From DG towards DQG, one inequality at a time: BBr₂ with B–Br1 at 2.7 Å, (7e, 6o)

The model geometry is C2v, with these bond lengths in Å: each B–Br 1.88. Angle: Br1–B–Br2 126°. From there B–Br1 is set to 2.7 Å, the pieces moving rigidly. H is the Coulomb Hamiltonian of 7 electrons in the 6 natural orbitals of a ²A′ CASSCF/cc-pVDZ solution, with 34 inner orbitals (25 a′, 9 a″) kept full. This finite model is defined by its integrals in double precision, and its lower bounds say nothing about the continuum.

Orbitals (Cs labels; main atomic weights):
1 (a′): σ(B–Br2); Br2 4p 68%, B 2p 12%
2 (a″): π(B–Br); Br1 4p 78%, Br2 4p 16%
3 (a′): σ(B–Br1); Br1 4p 45%, B 2s 39%
4 (a′): σ*(B–Br1); Br1 4p 37%, B 2s 29%, B 2p 29%
5 (a′): σ*(B–Br1); B 2p 70%, Br1 4p 17%
6 (a″): B 2pπ

The determinant Φ with occupations |222100⟩ and unpaired spins up lies at −5169.3782 hartree. E is H's lowest doublet eigenvalue, in millihartree (mEh) from there, and −E will be called the correlation energy. Starting from the DG lower bound, how much does each short violated inequality of type Q buy?

Energy bounds are rounded outwards (lower ones down, upper ones up). The gaps and percentages that follow come from the printed numbers.

⟨H⟩ is linear in the one- and two-electron density matrices (the moments), so its minimum under conditions that every state obeys is a lower bound, here certified in interval arithmetic. The minimizing moments are called the optimum. With annihilators a, occupations n = a†a and their total N, ⟨B†B⟩ ≥ 0 for any linear combination B of monomials aa (D), a†a† (Q) or a†a (G). With S_z = S = 1/2, the sum rules are ⟨X(N↑ − 4)⟩ = ⟨X(N↓ − 3)⟩ = ⟨XS₊⟩ = 0 for X = 1 or a†a.

Full CI (108 ²A′ functions) gives a state Ψ with the leading weights |222100⟩ 0.910, |221110⟩ 0.041, |220120⟩ 0.016, |221002⟩ 0.0076, |220102⟩ 0.0063, |211201⟩ 0.0057 and occupations 1.996, 1.988, 1.886, 1.001, 0.086, 0.043. Ψ proves E ≤ −47.857 and is numerically exact, so a lower bound's gap to that is its own slack. DG gives E ≥ −50.999, a gap of 6.6% of the correlation energy, and DQG gives E ≥ −49.265 (2.9%, in 0.1 s). Each step below finds a few monomials that expose a violation in the last optimum, imposes the condition on all their combinations (a small block of its matrix), and minimizes again. Progress is given as a share of the way from DG to DQG. Moments are uncertified, and those of the DG optimum include the occupations 1.989, 1.976, 1.887, 1.005, 0.092, 0.050.

Step 1. The optimum violates Q on orbital 2 [π(B–Br)]. For B = a†₂↑a†₂↓, B†B = (1−n₂↑)(1−n₂↓) = 1 − n₂↑ − n₂↓ + n₂↑n₂↓ has the mean 0.001 in Ψ, but −0.004 in that optimum. Then E ≥ −50.897, up by 0.102, and 5.9% of the way.

Step 2. The optimum violates Q on orbitals 2 [π(B–Br)], 3 [σ(B–Br1)] and 4, 5 [σ*(B–Br1)]. Take B₁ = a†₄↓a†₅↑, B₂ = a†₃↓a†₄↑ and B₃ = a†₂↑a†₂↓.
rounded mean of | Ψ | after step 1
B₁†B₁ = (1−n₄↓)(1−n₅↑) = 1 − n₄↓ − n₅↑ + n₄↓n₅↑ | 0.935 | 0.929
B₂†B₂ = (1−n₃↓)(1−n₄↑) = 1 − n₃↓ − n₄↑ + n₃↓n₄↑ | 0.036 | 0.037
B₃†B₃ = (1−n₂↑)(1−n₂↓) = 1 − n₂↑ − n₂↓ + n₂↑n₂↓ | 0.001 | 0.000
B₁†B₂ = a₅↑a₄↓a†₃↓a†₄↑ = a†₃↓a†₄↑a₅↑a₄↓ | 0.157 | 0.155
B₁†B₃ = a₅↑a₄↓a†₂↑a†₂↓ = a†₂↑a†₂↓a₅↑a₄↓ | −0.008 | −0.021
B₂†B₃ = a₄↑a₃↓a†₂↑a†₂↓ = a†₂↑a†₂↓a₄↑a₃↓ | 0.000 | 0.006
For B = B₁ − 4B₂ + 7B₃, the last column gives ⟨B†B⟩ = 0.929 + 16×0.037 + 49×0.000 − 8×0.155 − 14×0.021 − 56×0.006 = −0.349, against 0.192 in Ψ. Then E ≥ −50.751, up by 0.146, and 14% of the way.

Step 3. The optimum violates Q on orbital 1 [σ(B–Br2)]. For B = a†₁↑a†₁↓, B†B = (1−n₁↑)(1−n₁↓) = 1 − n₁↑ − n₁↓ + n₁↑n₁↓ has the mean 0.0003 in Ψ, but −0.0013 in that optimum. Then E ≥ −50.695, up by 0.056, and 18% of the way.

Step 4. The optimum violates Q on orbitals 1 [σ(B–Br2)] and 2 [π(B–Br)]. Take B₁ = a†₂↑a†₂↓ and B₂ = a†₁↑a†₁↓.
rounded mean of | Ψ | after step 3
B₁†B₁ = (1−n₂↑)(1−n₂↓) = 1 − n₂↑ − n₂↓ + n₂↑n₂↓ | 0.0006 | 0.0007
B₂†B₂ = (1−n₁↑)(1−n₁↓) = 1 − n₁↑ − n₁↓ + n₁↑n₁↓ | 0.0003 | 0.0000
B₁†B₂ = a₂↓a₂↑a†₁↑a†₁↓ = a†₁↑a†₁↓a₂↓a₂↑ | 0.0002 | −0.0022
In the last column B₂ has a mean square of about zero, which by Cauchy–Schwarz leaves no room for such a cross term. For B = B₁ + B₂, ⟨B†B⟩ = 0.0007 + 0.0000 − 2×0.0022 = −0.0037, against 0.0013 in Ψ. Then E ≥ −50.664, up by 0.031, and 19% of the way.

Step 5. The optimum violates Q on orbitals 1 [σ(B–Br2)] and 5 [σ*(B–Br1)]. For B = a†₁↓a†₅↑, B†B = (1−n₁↓)(1−n₅↑) = 1 − n₁↓ − n₅↑ + n₁↓n₅↑ has the mean 0.0011 in Ψ, but −0.0013 in that optimum. Then E ≥ −50.645, up by 0.019, and 20% of the way.

Step 6. The optimum violates Q on orbitals 1 [σ(B–Br2)] and 4 [σ*(B–Br1)]. Take B₁ = a†₁↓a†₄↑ and B₂ = a†₁↑a†₁↓.
rounded mean of | Ψ | after step 5
B₁†B₁ = (1−n₁↓)(1−n₄↑) = 1 − n₁↓ − n₄↑ + n₁↓n₄↑ | 0.0010 | 0.0045
B₂†B₂ = (1−n₁↑)(1−n₁↓) = 1 − n₁↑ − n₁↓ + n₁↑n₁↓ | 0.0003 | 0.0000
B₁†B₂ = (1 − n₁↓)a†₁↑a₄↑ | −0.0005 | −0.0031
In the last column B₂ has a mean square of about zero, which by Cauchy–Schwarz leaves no room for such a cross term. For B = B₁ + 2B₂, ⟨B†B⟩ = 0.0045 + 4×0.0000 − 4×0.0031 = −0.0079, against 0.0002 in Ψ. Then E ≥ −50.551, up by 0.094, and 26% of the way.

Step 7. The optimum violates Q on orbitals 1 [σ(B–Br2)], 2 [π(B–Br)] and 4 [σ*(B–Br1)]. Take B₁ = a†₁↓a†₄↑ and B₂ = a†₂↑a†₂↓.
rounded mean of | Ψ | after step 6
B₁†B₁ = (1−n₁↓)(1−n₄↑) = 1 − n₁↓ − n₄↑ + n₁↓n₄↑ | 0.0010 | 0.0050
B₂†B₂ = (1−n₂↑)(1−n₂↓) = 1 − n₂↑ − n₂↓ + n₂↑n₂↓ | 0.0006 | 0.0008
B₁†B₂ = a₄↑a₁↓a†₂↑a†₂↓ = a†₂↑a†₂↓a₄↑a₁↓ | −0.0005 | 0.0038
In the last column the cross term's size exceeds the Cauchy–Schwarz limit √(0.0050×0.0008) = 0.0020. For B = B₁ − B₂, ⟨B†B⟩ = 0.0050 + 0.0008 − 2×0.0038 = −0.0018, against 0.0026 in Ψ. Then E ≥ −50.544, up by 0.007, and 26% of the way.

Step 8. The optimum violates Q on orbitals 1 [σ(B–Br2)], 2 [π(B–Br)] and 3 [σ(B–Br1)]. Take B₁ = a†₂↓a†₃↓ and B₂ = a†₁↓a†₂↓.
rounded mean of | Ψ | after step 7
B₁†B₁ = (1−n₂↓)(1−n₃↓) = 1 − n₂↓ − n₃↓ + n₂↓n₃↓ | 0.0029 | 0.0049
B₂†B₂ = (1−n₁↓)(1−n₂↓) = 1 − n₁↓ − n₂↓ + n₁↓n₂↓ | 0.0001 | −0.0004
B₁†B₂ = (1 − n₂↓)a†₁↓a₃↓ | −0.0001 | 0.0028
The last column's −0.0004 for B₂ is already impossible, and the cross term makes it worse. For B = B₁ − 2B₂, ⟨B†B⟩ = 0.0049 − 4×0.0004 − 4×0.0028 = −0.0079, against 0.0037 in Ψ. Then E ≥ −50.530, up by 0.014, and 27% of the way.

Step 9. The optimum violates Q on orbitals 2 [π(B–Br)] and 4 [σ*(B–Br1)]. Take B₁ = a†₄↑a†₄↓ and B₂ = a†₂↑a†₂↓.
rounded mean of | Ψ | after step 8
B₁†B₁ = (1−n₄↑)(1−n₄↓) = 1 − n₄↑ − n₄↓ + n₄↑n₄↓ | 0.0106 | 0.0121
B₂†B₂ = (1−n₂↑)(1−n₂↓) = 1 − n₂↑ − n₂↓ + n₂↑n₂↓ | 0.0006 | 0.0009
B₁†B₂ = a₄↓a₄↑a†₂↑a†₂↓ = a†₂↑a†₂↓a₄↓a₄↑ | −0.0010 | −0.0053
In the last column the cross term's size exceeds the Cauchy–Schwarz limit √(0.0121×0.0009) = 0.0033. For B = B₁ + 2B₂, ⟨B†B⟩ = 0.0121 + 4×0.0009 − 4×0.0053 = −0.0055, against 0.0090 in Ψ. Then E ≥ −50.521, up by 0.009, and 28% of the way.

Step 10. The optimum violates Q on orbitals 2 [π(B–Br)], 3 [σ(B–Br1)], 4 [σ*(B–Br1)] and 6 [B 2pπ]. Take B₁ = a†₃↓a†₆↑, B₂ = a†₂↑a†₄↓ and B₃ = a†₂↓a†₄↑.
rounded mean of | Ψ | after step 9
B₁†B₁ = (1−n₃↓)(1−n₆↑) = 1 − n₃↓ − n₆↑ + n₃↓n₆↑ | 0.0584 | 0.0568
B₂†B₂ = (1−n₂↑)(1−n₄↓) = 1 − n₂↑ − n₄↓ + n₂↑n₄↓ | 0.0028 | 0.0056
B₃†B₃ = (1−n₂↓)(1−n₄↑) = 1 − n₂↓ − n₄↑ + n₂↓n₄↑ | 0.0010 | 0.0006
B₁†B₂ = a₆↑a₃↓a†₂↑a†₄↓ = a†₂↑a†₄↓a₆↑a₃↓ | −0.0045 | −0.0059
B₁†B₃ = a₆↑a₃↓a†₂↓a†₄↑ = a†₂↓a†₄↑a₆↑a₃↓ | 0.0003 | −0.0073
B₂†B₃ = a₄↓a₂↑a†₂↓a†₄↑ = a†₂↓a†₄↑a₄↓a₂↑ | −0.0007 | −0.0026
For B = B₁ + 2B₂ + 4B₃, the last column gives ⟨B†B⟩ = 0.0568 + 4×0.0056 + 16×0.0006 − 4×0.0059 − 8×0.0073 − 16×0.0026 = −0.0348, against 0.0588 in Ψ. Then E ≥ −50.509, up by 0.012, and 28% of the way.

Some later steps, taken in the same way:
step | type | the block's lowest eigenvalue | E ≥ | of the way | gap over −E
15 | Q | −0.00080 | −50.376 | 36% | 5.3%
20 | Q | −0.00051 | −50.336 | 38% | 5.2%
30 | Q | −0.00038 | −50.245 | 43% | 5.0%
40 | Q | −0.00028 | −50.183 | 47% | 4.9%

At step 10, withdrawing the block of step 1, 2, 3, 4, 5, 6, 7, 8, 9 or 10 would cost under 0.001, 0.073, under 0.001, 0.022, 0.030, 0.101, 0.003, 0.012, 0.009 or 0.012 mEh. After step 40, the whole matrix still has an eigenvalue of −0.011 in Q.